Moment hierarchy for the spin-1 Heisenberg model on an eight-coordinated tetragonal net, J = (−1, 1)

Spins 1 sit on an infinite eight-coordinated tetragonal net. Its 3D cell has two sites (A1, A2), and A2(1,−1,−1) is A2 shifted by (1,−1,−1) cells. Each cell's eight bonds form two symmetry classes:
class 1, J₁ = −1: A1–A2, A1–A2(1,−1,−1), A1–A2(1,0,2), A1–A2(0,−1,2) (making separate nets)
class 2, J₂ = 1: A1–A1(1,0,0), A1–A1(1,0,−1), A2–A2(0,1,0), A2–A2(0,1,1) (making sheets)
H = Σ J Sᵢ·Sⱼ counts each bond once, with ħ = 1. Bound the ground-state energy per site, e.

Bounds and proved ranges are rounded outwards (lower ends down, upper ends up), and a tiny safety margin can shift even round values. Gaps and percentages come from the printed numbers.

Let c₁, c₂ be the means of ⟨S·S⟩ over each class. Then e = −2c₁ + 2c₂. Adding angular momenta shows −c₁ ≥ −1 on a bond and 4c₂ ≥ −5 on a four-arm star (A1, A1(1,0,0), A1(−1,0,0), A1(1,0,−1), A1(−1,0,1)). Multiplying by 2 and 0.5 and summing gives e ≥ −4.5000.

Any state bounds e from above. These repeat a unit along the given cell vectors, perhaps with commuting or disjoint gates on top, so that interval arithmetic can evaluate them on the infinite lattice.
optimized unit | repeated by | e ≤
ten unentangled spins | (1,1,0) (1,0,−3) (1,−1,−1) | −3.6180
ten spins with 40 commuting gates exp(−iθSᶻSᶻ), one a bond, in local axes | (1,1,0) (1,0,−3) (1,−1,−1) | −3.7358
one 10-site and two 5-site clusters | (1,0,2) (1,0,−3) (0,2,1) | −3.6691
one 10-site cluster joined by two 3-site and two 2-site gates | (1,1,0) (1,0,−3) (1,−1,−1) | −3.7084

The matrix ⟨P†Q⟩ over any list of operators is positive semidefinite in every state. A ground state averaged over symmetries keeps its energy, so entries can be equated under translations and 8 point operations, and many vanish or coincide by spin symmetries and time reversal. Optimizing over the remaining entries, or moments, is a semidefinite program, whose dual certificate is verified in interval arithmetic. The list is centred on A1, with 1 included, and reach is the sum of an operator's sites' distances from the centre, in bonds. For example, with A1, A2, A1(1,0,0) as sites 0 to 2, the matrix's real part, summed over components, includes
P \ Q | S₀ | S₁ | S₂ | iS₀×S₁ | iS₀×S₂
S₀ | 2 | c₁ | c₂ | −c₁ | −c₂
S₁ | c₁ | 2 | ⟨S₁·S₂⟩ | c₁ | 0
S₂ | c₂ | ⟨S₁·S₂⟩ | 2 | 0 | c₂
iS₀×S₁ | −c₁ | c₁ | 0 | 4 − c₁ − ⟨(S₀·S₁)²⟩ | 2⟨S₁·S₂⟩ − Re⟨(S₀·S₁)(S₀·S₂)⟩
iS₀×S₂ | −c₂ | 0 | c₂ | 2⟨S₁·S₂⟩ − Re⟨(S₀·S₁)(S₀·S₂)⟩ | 4 − c₂ − ⟨(S₀·S₂)²⟩

rung | operators added (how many) | moments | e ≥ | relative gap to −3.7358 | uncertified c₁, c₂ | seconds
1 | Sᵢ to reach 1 (9) | 12 | −8.0001 | 114% | 2.00, −2.00 | <0.1
2 | Sᵢ to reach 2 (53) | 93 | −7.3341 | 96% | 1.96, −1.71 | <0.1
3 | Sᵢ·Sⱼ on bonds to reach 1 (8) | 105 | −7.3341 | 96% | 1.96, −1.71 | <0.1
4 | Sᵢ×Sⱼ on bonds to reach 1 (8) | 105 | −4.0688 | 8.9% | 0.95, −1.08 | <0.1
5 | rank-2 SᵢSⱼ on bonds to reach 1 (8) | 105 | −4.0687 | 8.9% | 0.95, −1.08 | <0.1
6 | products of spins two steps apart to reach 2 (216) | 1370 | −3.9326 | 5.3% | 0.94, −1.03 | 2
7 | Sᵢ to reach 3 (201); Sᵢ·Sⱼ on bonds to reach 3 (64) | 2591 | −3.8742 | 3.7% | 0.93, −1.00 | 10
Rank 2 is the symmetric traceless part of the tensor product, and pairs two steps apart get all three products. Three-spin products live on connected triples, as Sᵢ(Sⱼ·Sₖ) and Sᵢ·(Sⱼ×Sₖ). The levels of a bond require −c₁ ≥ −1, but rungs 1, 2 and 3 have −2.00, −1.96 and −1.96. Rung 4 has −0.95.

Starting from rung 6's −3.9326, each group of operators is either dropped or extended by one shell, and the extensions' gains were used to choose rung 7:
operators | e ≥ if dropped | next reach (how many) | moments | e ≥ if extended
Sᵢ | −5.1451 | 3 (201) | 1560 | −3.8742
Sᵢ·Sⱼ on bonds | −4.2380 | 3 (64) | 2401 | −3.9326
Sᵢ×Sⱼ on bonds | −4.2429 | not run | – | –
rank-2 SᵢSⱼ on bonds | −3.9326 | not run | – | –
products of spins two steps apart | −4.0687 | not run | – | –
three-spin products | absent | 2 (112) | 1620 | −3.9259
Dropping Sᵢ costs most, 1.2125 or 616% of that rung's gap. Of the extensions that were run, that of Sᵢ gains most, 0.0584 or 30% of that rung's gap. Adding Sᵢ×Sⱼ on bonds gained 3.2653 at first, but only 0.3103 of that is lost by dropping them now.

Rung 7 raises the −4.5000 worked out above to −3.8742, with a separate certificate that isn't printed. So −3.8742 ≤ e ≤ −3.7358, which is 0.1178 to 0.2562 below the unentangled state's −3.6180. Minimizing and maximizing a mean under rung 6 and e ≤ −3.7358 bounds it too.
symmetry-averaged mean | rung 7, uncertified | best trial state | proved range
c₁ | 0.933 | 0.967 | ≥ 0.727
c₂ | −1.004 | −0.901 | −1.141 to −0.867
S·S on A1–A1(0,0,1) (2 steps) | 0.506 | not run | 0.121 to 0.816
S·S on A1–A2(1,0,0) (2 steps) | −0.710 | not run | −0.984 to −0.428
S·S on A1–A2(0,0,1) (3 steps) | 0.260 | not run | −0.082 to 0.566
S·S on A1–A1(0,1,0) (3 steps) | −0.846 | not run | −1.172 to −0.277

At other values of J₂, rung 6 and a state with commuting gates, its repeating unit and angles chosen afresh for each row, give these bounds, beside the rung's uncertified means:
J₂ | e ≥ | e ≤ | relative gap | c₁ | c₂ | S·S on A1–A1(0,0,1)
0.25 | −2.4528 | −2.4153 | 1.6% | 0.99 | −0.93 | 0.42
0.5 | −2.9296 | −2.8465 | 2.9% | 0.98 | −0.97 | 0.46
0.75 | −3.4241 | −3.2878 | 4.1% | 0.96 | −1.00 | 0.50
1.25 | −4.4525 | −4.1886 | 6.3% | 0.91 | −1.05 | 0.56
1.5 | −4.9818 | −4.6447 | 7.3% | 0.89 | −1.07 | 0.59
2 | −6.0647 | −5.5639 | 9.0% | 0.84 | −1.10 | 0.65